Rydberg blockade on a 39-site patch of the kagome lattice, at detuning Δ = 0

39 atoms sit on a triangular grid of spacing 1 (dots are empty):
   .   1   .   .   .   2   .   .
 3   4   5   .   .   6   .   .   .
   7   .   8   .   9   .   .   .
10  11  12  13  14  15  16   .   .
   .  17   .  18   .  19   .  20
 .  21  22  23  24  25  26  27  28
   .   .  29   .  30   .  31   .
 .   .  32  33  34  35  36  37   .
   .  38   .   .   .  39   .   .
A radius of 1.9 blockades 111 pairs. No such pair may be doubly excited. In units of half the Rabi frequency, H = −Σ σˣᵢ − Δk on the allowed configurations, where k counts excited atoms and Δ = 0. Bound the lowest energy E₀.

Bounds, including those on Hψ/ψ, ⟨k⟩ and the cliques' levels, are rounded outwards (lower ones down, upper ones up). Widths come from the printed bounds.

Keeping the blockade only inside the cliques {1,3,4}, {2,6}, {5,8,12}, {7}, {9,14,15}, {10,11,17}, {13,18,23}, {16,19,26}, {20,27,28}, {21,22,29}, {24,30,34}, {25,31,35}, {32,33,38}, {36,37,39} enlarges the space, which can only lower the energy. Each clique is then a superatom whose drive grows as √size, with lowest level −√3 > −1.733, −√2 > −1.415 and −√1 = −1, so E₀ ≥ −12×1.733 − 1.415 − 1 = −23.211. Keeping it inside the larger parts {1…19} and {20…39}, with 1520 and 1907 states, certified diagonalization gives E₀ ≥ −9.169 − 9.413 = −18.582.

Off-diagonal elements are ≤ 0, so E₀ ≥ min Hψ/ψ for any ψ > 0 (Barta). The N(k) configurations with k excitations leave at most F(k) atoms free to be excited. Take ψ = 0.59ᵏ. Then Hψ/ψ (last column) is lowest for an excited set that leaves the most free:
k | N | F | −k/0.59 − 0.59F ≥
0 | 1 | 39 | −23.01
1 | 39 | 37 | −23.53
2 | 630 | 34 | −23.45
3 | 5541 | 30 | −22.79
4 | 29,382 | 27 | −22.71
5 | 98,424 | 23 | −22.05
6 | 212,545 | 20 | −21.97
7 | 296,922 | 16 | −21.31
8 | 265,677 | 14 | −21.82
9 | 148,907 | 11 | −21.75
10 | 50,536 | 9 | −22.26
11 | 9972 | 6 | −22.19
12 | 1094 | 3 | −22.11
13 | 56 | 1 | −22.63
14 | 1 | 0 | −23.73
So this ψ gives E₀ ≥ −23.73. From above, ψ = 0.5ᵏ weights the rows by N×0.25ᵏ, mostly k = 1 (2.3%), k = 2 (9.3%), k = 3 (20.5%), k = 4 (27.2%), k = 5 (22.8%), k = 6 (12.3%) and k = 7 (4.3%). The unrounded weights give ⟨k⟩ ≥ 4.1777, so E₀ ≤ −(2/0.5)⟨k⟩ ≤ −16.71.

Now let ψ be any function of k. Barta gives E₀ ≥ −21.95 if every ratio r(k) = ψ(k+1)/ψ(k) has F(k)r(k) ≤ 21.95 − k/r(k−1). Rounding each down:
  r(0) = 21.95/39 → 0.5628
  r(1) = (21.95 − 1/0.5628)/37 → 0.5452
  r(2) = (21.95 − 2/0.5452)/34 → 0.5376
  r(3) = (21.95 − 3/0.5376)/30 → 0.5456
  r(4) = (21.95 − 4/0.5456)/27 → 0.5414
  r(5) = (21.95 − 5/0.5414)/23 → 0.5528
  r(6) = (21.95 − 6/0.5528)/20 → 0.5548
  r(7) = (21.95 − 7/0.5548)/16 → 0.5833
  r(8) = (21.95 − 8/0.5833)/14 → 0.5882
  r(9) = (21.95 − 9/0.5882)/11 → 0.6044
  r(10) = (21.95 − 10/0.6044)/9 → 0.6005
  r(11) = (21.95 − 11/0.6005)/6 → 0.6053
  r(12) = (21.95 − 12/0.6053)/3 → 0.7083
  r(13) = (21.95 − 13/0.7083)/1 → 3.5961
and finally 21.95 − 14/3.5961 ≈ 18 ≥ 0. This is a tridiagonal eigenproblem with squared off-diagonals (k+1)F(k) = 39, 74, 102, 120, 135, 138, 140, 128, 126, 110, 99, 72, 39, 14. Rayleigh's upper bound replaces F(k) by its mean (k+1)N(k+1)/N(k), giving 39, 64.6, 79.2, 84.8, 83.7, 77.7, 68.5, 57.3, 45.4, 33.9, 23.9, 15.8, 8.65, 3.50.

Barta's and Rayleigh's bounds, each optimized separately, with parameters counted after symmetry and widths relative to the 16.74 that driving provably gains:
  ψ(k), from the two tridiagonal eigenvalues (14 parameters): [−21.95, −16.74], 31%
The larger parts do better from below, and narrow that to [−18.582, −16.74], 11%.

Elsewhere ψ(k) gives [−8.53, −7.48] at Δ = −4, [−38.61, −30.43] at Δ = 2 and [−280.71, −280.17] at Δ = 20. For large Δ the ends approach −14Δ − 14/Δ and −14Δ − 3.50/Δ.